Beyond T2 with three-electron density matrices: phosphirane (C₂H₅P) with C1–C2 at 2.1 Å, (6e, 6o)

The model geometry is Cs, with these bond lengths in Å: C1–C2 1.49; each C–P 1.86; C1–H1, C2–H4 1.09; C1–H2, C2–H3 1.09; P–H5 1.43. Angles: H1–C1–C2 118°, H2–C1–C2 118°, H5–P–C1 95°. Dihedrals: P–C1–C2–H3 −107°, H1–C1–C2–P −110°, H5–P–C1–C2 about −92°. From there C1–C2 is set to 2.1 Å, with the other exactly given coordinates fixed. H is the Coulomb Hamiltonian of 6 electrons in the 6 natural orbitals of a ¹A′ CASSCF/cc-pVDZ solution, with 13 inner orbitals (9 a′, 4 a″) kept full. This finite model is defined by its integrals in double precision, and its lower bounds say nothing about the continuum.

Orbitals (Cs labels; main atomic weights):
1 (a′): σ(C1–H2, C2–H3); H2/H3 1s 43%, C 2p 42%
2 (a″): σ(C1–H2, C2–H3); H2/H3 1s 44%, C 2p 41%
3 (a′): σ(C1–C2); C 2p 94%
4 (a″): σ*(C1–C2); C 2p 87%, C 2s 11%
5 (a′): σ*(C1–H2, C2–H3); H2/H3 1s 54%, C 2p 25%
6 (a″): σ*(C1–H2, C2–H3); H2/H3 1s 54%, C 2p 31%

The determinant Φ with occupations |222000⟩ lies at −419.2691 hartree. E is H's lowest singlet eigenvalue, in millihartree (mEh) from there, and −E will be called the correlation energy. How much of the gap that the two-electron conditions leave do the four three-electron conditions close, and which of them matter?

Energy bounds are rounded outwards (lower ones down, upper ones up). The gaps and percentages that follow come from the printed numbers.

⟨H⟩ is linear in the one- and two-electron density matrices (the moments), so its minimum under conditions that every state obeys is a lower bound, here certified in interval arithmetic. The minimizing moments are called the optimum. With annihilators a, occupations n = a†a and their total N, ⟨B†B⟩ ≥ 0 for any linear combination B of monomials aa (D), a†a† (Q) or a†a (G). For aaa (T1) or a†aa (T2), the three-electron terms cancel in ⟨B†B + BB†⟩ ≥ 0. The moments are spin-invariant, and obey the sum rules ⟨X(N − 6)⟩ = ⟨XS_z⟩ = 0 for X = 1 or a†a.

Full CI (92 ¹A′ functions) gives a state Ψ with the leading weights |222000⟩ 0.920, |220200⟩ 0.059, |112011⟩ 0.0074, |202002⟩ 0.0020, |121101⟩ 0.0020, |022020⟩ 0.0020. Ψ proves E ≤ −77.1997 and is numerically exact, so a lower bound's gap to that is its own slack. With two-electron moments alone:
conditions | E ≥ | gap | gap over −E | seconds
DQG | −80.61 | 3.4103 | 4.4% | 0.1
DQG+T1 | −77.746 | 0.5463 | 0.71% | 0.2
DQG+T1+T2 | −77.2582 | 0.0585 | 0.076% | 0.7

T1 and T2 each ask only that a sum of two squares be positive. With three-electron moments as further unknowns, each square can be held positive alone: ⟨B†B⟩ ≥ 0 for B of type aaa (D3) and a†a†a† (Q3), which add up to T1, and a†aa (E3) and a†a†a (F3), which add up to T2. The sum rules, now also with X = a†a†aa, tie the 20 electron triples to the 15 pairs. The unknowns grow from 201 to 1,571, and the new conditions are matrices of these sizes, by spatial symmetry.
operators | a′ | a″
D3, Q3, spin 1/2 | 35 | 35
D3, Q3, spin 3/2 | 10 | 10
E3, F3, spin 1/2 | 108 | 108
E3, F3, spin 3/2 | 45 | 45

Each line below adds some of them to DQG+T1+T2. An eigenvalue is the least value of a condition's mean square over B with coefficients of norm 1, and the last column has those below −10⁻⁵ of the conditions left out, at the optimum found. That optimum is uncertified. Its three-electron moments do not enter ⟨H⟩ and need not be unique, so one violated inequality can sometimes be mended at no cost, even where the whole condition cannot.
added | E ≥ | gap over −E | share of the DQG+T1+T2 gap closed | seconds | eigenvalues
D3 and Q3 | −77.2581 | 0.076% | 0.2% | 5.6 | E3 −0.00083, F3 −0.00085
E3 | −77.2026 | 0.0038% | 95% | 5.7 | Q3 −0.00016, F3 −0.00017
F3 | −77.2015 | 0.0023% | 97% | 5.6 | D3 −0.00010, E3 −0.00010
E3 and F3 | −77.2005 | 0.0010% | 99% | 7.6 | –
all four | −77.2003 | 0.00078% | 99% | 6.9 | –

With D3 and Q3, the optimum violates F3, for example on orbitals 2 [σ(C1–H2, C2–H3)], 3 [σ(C1–C2)] and 4 [σ*(C1–C2)]. Take B₁ = a†₂↑a†₄↑a₃↓ and B₂ = a†₂↑a†₃↑a₄↓.
rounded mean of | Ψ | optimum
B₁†B₁ = (1−n₂↑)n₃↓(1−n₄↑) = n₃↓ − n₂↑n₃↓ − n₃↓n₄↑ + n₂↑n₃↓n₄↑ | 0.007737 | 0.007778
B₂†B₂ = (1−n₂↑)(1−n₃↑)n₄↓ | 0.000581 | 0.000512
B₁†B₂ = −(1−n₂↑)a†₃↑a†₃↓a₄↓a₄↑ | 0.002057 | 0.002031
In the last column the cross term's size exceeds the Cauchy–Schwarz limit √(0.007778×0.000512) = 0.001996. For B = B₁ − 4B₂, ⟨B†B⟩ = 0.007778 + 16×0.000512 − 8×0.002031 = −0.000278, against 0.000577 in Ψ. T2 lets this pass, because the optimum's ⟨BB†⟩ is about 13, which makes up for it. Imposing this 2×2 block alone gains next to nothing.

The optima can be compared with Ψ. In this selection, n with no arrow counts both spins, and S is an orbital's spin.
rounded mean of | Ψ | all four | DQG+T1+T2 | DQG
n₁ | 1.981 | 1.981 | 1.981 | 1.980
n₂ | 1.981 | 1.981 | 1.981 | 1.979
n₃ | 1.875 | 1.875 | 1.875 | 1.872
n₄ | 0.126 | 0.126 | 0.126 | 0.129
n₅ | 0.019 | 0.019 | 0.019 | 0.020
n₆ | 0.018 | 0.018 | 0.019 | 0.020
a†₄↑a†₄↓a₃↓a₃↑ | −0.237 | −0.237 | −0.237 | −0.241
a†₆↑a†₆↓a₂↓a₂↑ | −0.046 | −0.046 | −0.046 | −0.048
a†₅↑a†₅↓a₁↓a₁↑ | −0.045 | −0.045 | −0.046 | −0.046
S₁·S₂ | −0.006 | −0.006 | −0.006 | −0.006
S₅·S₆ | −0.006 | −0.006 | −0.006 | −0.006

So −77.2003 ≤ E ≤ −77.1997. The three-electron conditions divide the gap by about 0.0585/0.0006 = 98, for 9.9 times the run time.